Zero-point energy of ⁸⁵Rb⁸⁰Se from local energies

The ²Π state of ⁸⁵Rb⁸⁰Se, not rotating and with electron spin ignored, is modelled in cm⁻¹ on the whole line by

H = −0.4095 d²/dx² + V, V = 13610y² − 400y³ + 1200y⁴, y = 1 − e⁻ˣ < 1.

Here x = 1(r − 3.147) for a bond length r in Å, and the reduced mass 41.169 u gives the kinetic coefficient K = 0.4095. V was fitted to CCSD(T)/def2-TZVPP energies from 2.88 to 3.56 Å (rms error 0.4 cm⁻¹ about its unrounded minimum) and made to keep a single well outside that range; the rounded numbers define H.

Enclose the lowest eigenvalue E₀, and test the spectroscopic formulas for ⁸⁵Rb⁸⁰Se against it. All claims are about this model, not about experiment.

Bounds, including any figure marked "at least", are rounded outwards (lower ones down, upper ones up). Slacks and percentages come from the printed numbers.

Expanding, V = 13610(x² − 1.029x³ + 0.7156x⁴ + …). Perturbation theory then gives levels Y₀₀ + ωₑ(v + ½) − ωₑxₑ(v + ½)², with ωₑ = 2√(0.4095·13610) = 149.3090084, ωₑxₑ = 0.3740574 and Dunham's constant Y₀₀ = 0.0149667.

A Morse curve D(y − η)² has levels (2v + 1)√(KD)(1 − η) − K(v + ½)². With D = 13576.6 and η = 0, V minus that curve is about 33.4y² − 400y³ + 1200y⁴, which is at least 0 (lowest at y = 0.000). So

E₀ ≥ √(0.4095·13576.6) − 0.4095/4 ≥ 74.460.

For A = d/dx + W(y), H = K A†A + U with U = V − KW² + K(1 − y)dW/dy, so E₀ ≥ min U. A linear W repeats the Morse comparison. A term wy² in W would cancel the −400y³ at w ≈ −2.68, and keeps U bounded below for |w| < √(1200/0.4095) = 54.1. Take

W = −0.51468 + 182.36y − 2.68y²,
U ≈ 74.5679 − 0.00242y − 6.927y² + 0.2656y³ + 1197y⁴.

U has minima 74.5580 at y = −0.054 and 74.5578 at y = 0.054, so E₀ ≥ 74.557. That removes 84% of the Morse bound's slack. It is still 0.019 under the best upper bound below, 74.57587758. In an uncertified grid solution the discarded K⟨A†A⟩ accounts for 1.1×10⁻⁵ cm⁻¹, and the rest is the mean of U above the bound.

From above, take φ = exp(−181.88x − 182.4e⁻ˣ). Integrating by parts, 364.8⟨yⁿ⁺¹⟩ = (1.04 − n)⟨yⁿ⟩ + n⟨yⁿ⁻¹⟩, so ⟨y⟩ = 0.002851, ⟨y²⟩ = 0.00274154067, ⟨y³⟩ = 8.4152×10⁻⁶ and ⟨y⁴⟩ = 2.25004×10⁻⁵. The kinetic energy is 0.4095·181.88/2, and

E₀ ≤ ⟨H⟩ ≈ 37.2399300 + 37.3123685 − 0.0033661 + 0.0270004, at most 74.575933.

The local energy Hφ/φ ≈ 74.5821 + 2.988y − 13.97y² − 400y³ + 1200y⁴ has variance σ² = 0.025961. Also V ≥ 13600(y − 0.0002)² − 0.2, which puts E₁ above 222.7. Temple's inequality, E₀ ≥ ⟨H⟩ − σ²/(E₁ − ⟨H⟩), then lowers ⟨H⟩ by 0.025961/(222.7 − 74.575933) ≈ 0.0001753, to E₀ ≥ 74.575757.

Now multiply φ by a polynomial F(y). Any positive ψ gives Barta's bound E₀ ≥ min Hψ/ψ, which is the factorization with W = −ψ′/ψ; a linear program chooses F for it. Temple's bound uses the F of lowest energy (Ritz's). Each slack is the distance below 74.57587758, relative to the anharmonic shift |E₀ − ωₑ/2| = 0.0786.

degree ≤ | Barta | slack | Temple | slack | Ritz (upper) | time
0 | 72.866 | 2180% | 74.575757 | 0.15% | 74.575933 | 200 ms
2 | 74.441 | 172% | 74.57576 | 0.15% | 74.575927 | 400 ms
4 | 74.560 | 20% | 74.57587749 | 0.00011% | 74.57587760 | 500 ms
6 | 74.575779 | 0.13% | 74.57587757 | 1.3×10⁻⁵% | 74.57587758 | 700 ms
8 | 74.5758718 | 0.0074% | 74.57587757 | 1.3×10⁻⁵% | 74.57587758 | 1.2 s

Barta's certificate for degree ≤ 4 is F = 1 − 0.0053y + 0.018y² + 0.909y³ + 0.41y⁴. Its local energy dips to 1229 at y = −1.566, 74.5604 at y = −0.052 and 74.5603 at y = 0.050, while φ has an rms width of 0.052 in y. Sturm's theorem shows that neither F nor (H − 74.56)(Fφ)/φ has a root with y ≤ 1.

Barta's bound passes Temple's for φ alone at degree 6. For ⁸⁵Rb⁸⁰Se the best enclosure is 74.57587757 ≤ E₀ ≤ 74.57587758 cm⁻¹. Hence ωₑ/2 = 74.6545 is too high by at least 0.078, ωₑ/2 − ωₑxₑ/4 = 74.5610 is too low by at least 0.014 and ωₑ/2 − ωₑxₑ/4 + Y₀₀ = 74.5759566 is too high by at least 7.8×10⁻⁵.

Gaps and ratios use the printed bounds unless stated. Intermediate decimals and uncertified values are each rounded from full precision. The final lower bound is the table's at degree 6, and the worked certificates are lower rungs.